The vorticity at which a superconducting disc nucleates in a uniform field

The linearized Ginzburg–Landau operator H = (−i∇ − A)² − 6r² acts on the continuum disc r < 1, with ∂ψ/∂r = 0 at r = 1. The field is B = 4, plus a line of 0.5 flux quanta at the centre, where ψ vanishes, so A_φ = 0.5/r + 2r. Which angular factor e^(imφ) has the lowest level E, and what is E?

Bounds, including those on the potential, are rounded outwards (lower ones down, upper ones up). Gaps come from the printed numbers.

The enclosed flux is Φ = 0.5 + 2r² quanta, and sector m has the potential (m − Φ)²/r² − 6r². Since 0.5 ≤ Φ ≤ 2.5, any m < 0 or m > 3 has a higher potential everywhere than the nearer of those two, and can't be lowest. Put x = r² and write the radial function as r^|m − 0.5| f(x). For f > 0 obeying the boundary conditions, a sector's lowest level lies within the range of Hf/f (Barta). When its numerator and denominator are expanded in x^j(1 − x)^(n − j), with n the larger degree, Hf/f is a weighted mean of the ratios of their coefficients. Numerical solutions suggest separating the sectors at −1.5.

The potential alone exceeds 0.2 for m = 0.

m = 1: Hf = −4x f″ − 6f′ − (2 + 2x)f, with f′(1) = −(1/4)f(1).
  f = 14 − x − x², f′ = −1 − 2x,
  Hf/f = (−22 − 6x + 4x² + 2x³)/(14 − x − x²).
The ratios are −22/14 ≈ −1.57, −72/41 ≈ −1.76, −74/39 ≈ −1.90, −22/12 ≈ −1.83, all below −1.5.

m = 2: Hf = −4x f″ − 10f′ − (6 + 2x)f, with f′(1) = −(3/4)f(1).
  f = 29 − 14x + x², f′ = −14 + 2x,
  Hf/f = (−34 − 2x + 22x² − 2x³)/(29 − 14x + x²).
The ratios are −34/29 ≈ −1.17, −104/73 ≈ −1.42, −84/60 ≈ −1.40, −16/16 ≈ −1.00, all above −1.5.

m = 3: Hf = −4x f″ − 14f′ − (10 + 2x)f, with f′(1) = −(5/4)f(1).
  f = 10 − 7x + x², f′ = −7 + 2x,
  Hf/f = (−2 + 14x + 4x² − 2x³)/(10 − 7x + x²).
The ratios are −2/10 ≈ −0.20, 8/23 ≈ 0.35, 26/17 ≈ 1.53, 14/4 ≈ 3.50, all above −1.5.

So the ground state has m = 1. Polynomials fitted to flatten Hf/f about the numerical energies, checked exactly, for it and for m = 2, which lies about 0.543 higher:
degree | E ≥ | E ≤ | m = 2 level ≥ | ≤ | E's gap/splitting | seconds
3 | −1.794 | −1.781 | −1.251 | −1.238 | 0.024 | 0.01
4 | −1.78780 | −1.78748 | −1.24473 | −1.24432 | 5.9e-4 | 0.02
6 | −1.78764039 | −1.78764002 | −1.24452540 | −1.24452514 | 6.8e-7 | 0.02

The candidate sectors' lowest levels are about 2.212 (m = 0), −1.788 (m = 1), −1.245 (m = 2) and 1.805 (m = 3).

The lowest sector as B is scaled, with the flux line fixed:
factor | m | lower | upper
0.3 | 1 | −2.5361 | −2.5360
0.55 | 1 | −2.5275 | −2.5274
0.85 | 1 | −2.1346 | −2.1345
1 | 1 | −1.7877 | −1.7876
1.1 | 1 | −1.5032 | −1.5031